An infinite GaS-type layer of InSe, with a cell of 7.6 bohr and model ions

The sheet has two axes of 7.6 bohr at 120°, and each cell holds In at ±(0, 0, 2.55) and Se at (1/3, 2/3, 4.9), (1/3, 2/3, −4.9), given as two fractions of those axes and a height z in bohr. The atoms are clamped model ions, with Z = 3, r_c = 1.1 for In, and Z = 6, r_c = 0.85 for Se. They repel as point charges, and attract an electron by −Z[erf(2r/r_c + 2) + erf(2r/r_c − 2)]/2r. Electrons, N = 18 per cell, move in all of three-dimensional space with kinetic energy p²/2 and repulsion 1/r (atomic units). Bound the ground-state energy per cell, e, in the limit of large periodic supercells.

Bounds are rounded outwards (lower ones down, upper ones up). Gaps and percentages come from the printed numbers.

From below. Replace the repulsion by erf(r/s)/r with s = 1.6, which is smaller and has a positive Fourier transform. Its energy then lies above its tangent at any reference charge (Onsager). Neutralize each ion by Gaussian clouds ∝ exp(−r²/w²), with the charges In 1.6 (w = 2.2) + 1.4 (w = 3.3); Se 6 (w = 1.7). The electrons become independent, and a cloud of charge q adds q erf(r/√(w² + s²))/r to its ion's potential, which makes it short-ranged:

r | 0.5 | 1 | 2 | 3 | 4
In | 0.72 | −0.14 | −0.53 | −0.18 | −0.058
Se | 1.4 | −1.4 | −0.68 | −0.14 | −0.023

The constants per cell are −N/(s√π) = −6.347 for the electrons' self-energy, −16.522 for the clouds', and 1.450 from the leftover repulsions Σqq′ erfc(d/√(w² + w′² + s²))/d between sites at distance d. They come from these pairs, at unrounded d:

pair | d | number per cell | energy
In–Se | 4.978 | 6 | 1.153
In–In | 5.100 | 1 | 0.156
In–In | 7.600 | 6 | 0.092
Se–Se | 7.600 | 6 | 0.006
In–Se | 8.646 | 6 | 0.015
others | – | – | 0.028

Neumann walls can only lower the levels, so cut space at a centred slab of thickness 20. Outside it the potential exceeds −0.0033, so nothing there lies below the Fermi level, −0.145. Each screened ion's potential is negative from the walls on, so adding its mirror images lowers the potential inside and makes it periodic. Those bands are certified with 3036 cosine and plane waves, where a Schur complement for the others costs 0.0068, and on 81 k-points, where concavity in k costs 0.034. With both allowances they sum to at least −5.813, and the occupied ones, with all but the farthest waves' part of that complement, are:

band | parity | near k = 0 | sampled range | electrons | energy
1 | even in z | −0.648 | −0.648 to −0.631 | 2 | −1.273
2 | odd in z | −0.647 | −0.647 to −0.630 | 2 | −1.272
3 | even in z | −0.311 | −0.325 to −0.309 | 2 | −0.633
4 | odd in z | −0.245 | −0.305 to −0.245 | 2 | −0.570
5 | even in z | −0.187 | −0.256 to −0.187 | 2 | −0.462
6 | odd in z | −0.186 | −0.250 to −0.186 | 2 | −0.437
7 | even in z | −0.187 | −0.225 to −0.187 | 2 | −0.420
8 | odd in z | −0.186 | −0.208 to −0.186 | 2 | −0.400
9 | even in z | −0.153 | −0.168 to −0.145 | 2 | −0.311
The energies total −5.778. Concavity, the farthest waves and rounding take off another 0.035.

From above. Take Bloch orbitals that vanish on the walls (2915 waves, periodic parts frozen around each of 25 k-points). Confining the electric field to the slab can only raise its energy (Thomson), which bounds the electrostatics by an Ewald sum over mirror images, whose cores only repel. The freezing damps exchange at separation r by no more than a factor 1 − (r/18)², and what lies beyond is negative and dropped.

trial state | kinetic | ions and Hartree ≤ | exchange ≤ | e ≤ | time
unpolarized | 7.460 | −24.967 | −4.836 | −22.34 | 47 s

The lower bound depends on the clouds as follows, each with its own s. The sums list the three constants in the order above, and gaps are relative to the trial state's exchange energy.

clouds | s | constants + bands | e ≥ | gap to −22.34, over 4.836 | time
points (w = 0) | 2.4 | −4.231 − 21.157 + 0.078 − 4.723 | −30.04 | 159% | 17 s
In 3 (w = 2.6); Se 6 (w = 1.7) | 1.6 | −6.347 − 16.599 + 1.155 − 5.444 | −27.24 | 101% | 16 s
In 1.6 (w = 2.2) + 1.4 (w = 3.3); Se 6 (w = 1.7) | 1.6 | −6.347 − 16.522 + 1.450 − 5.813 | −27.24 | 101% | 16 s

At fixed clouds, s trades two losses, measured here in the best trial state: the dropped repulsion erfc(r/s)/r, mirror images included, and the energy of the density's fluctuations about its mean.

s | dropped repulsion | fluctuations | constants + bands | e ≥
0.72 | 0.399 | 9.61 | −14.105 − 18.813 + 1.012 − 1.532 | −33.44
1.1 | 0.937 | 5.10 | −9.232 − 17.929 + 1.152 − 2.669 | −28.68
1.6 | 1.97 | 2.70 | −6.347 − 16.522 + 1.450 − 5.813 | −27.24
2 | 3.02 | 1.79 | −5.078 − 15.344 + 1.797 − 9.017 | −27.65
2.4 | 4.22 | 1.26 | −4.231 − 14.205 + 2.262 − 12.511 | −28.69

The walls can also be moved in. The spreads are the electrons' uncertified rms z.

slab | potential outside ≥ | e ≥ (Neumann) | spread | e ≤ (Dirichlet) | spread
16 | −0.13 | −27.40 | 4.62 | −22.13 | 4.43
18 | −0.023 | −27.26 | 4.56 | −22.31 | 4.49
20 | −0.0033 | −27.24 | 4.54 | −22.34 | 4.51

So −27.24 ≤ e ≤ −22.34, a gap of 0.272 per electron. Per cell it is 101% of the trial exchange energy and 22% of the upper bound's size. Narrowing the slab to 16 costs 0.16 below and 0.21 above. At s = 1.6 the two losses make up 40.2% and 55.1% of the gap, and the band sum's allowances 0.8%, which leaves 3.9% for the rest.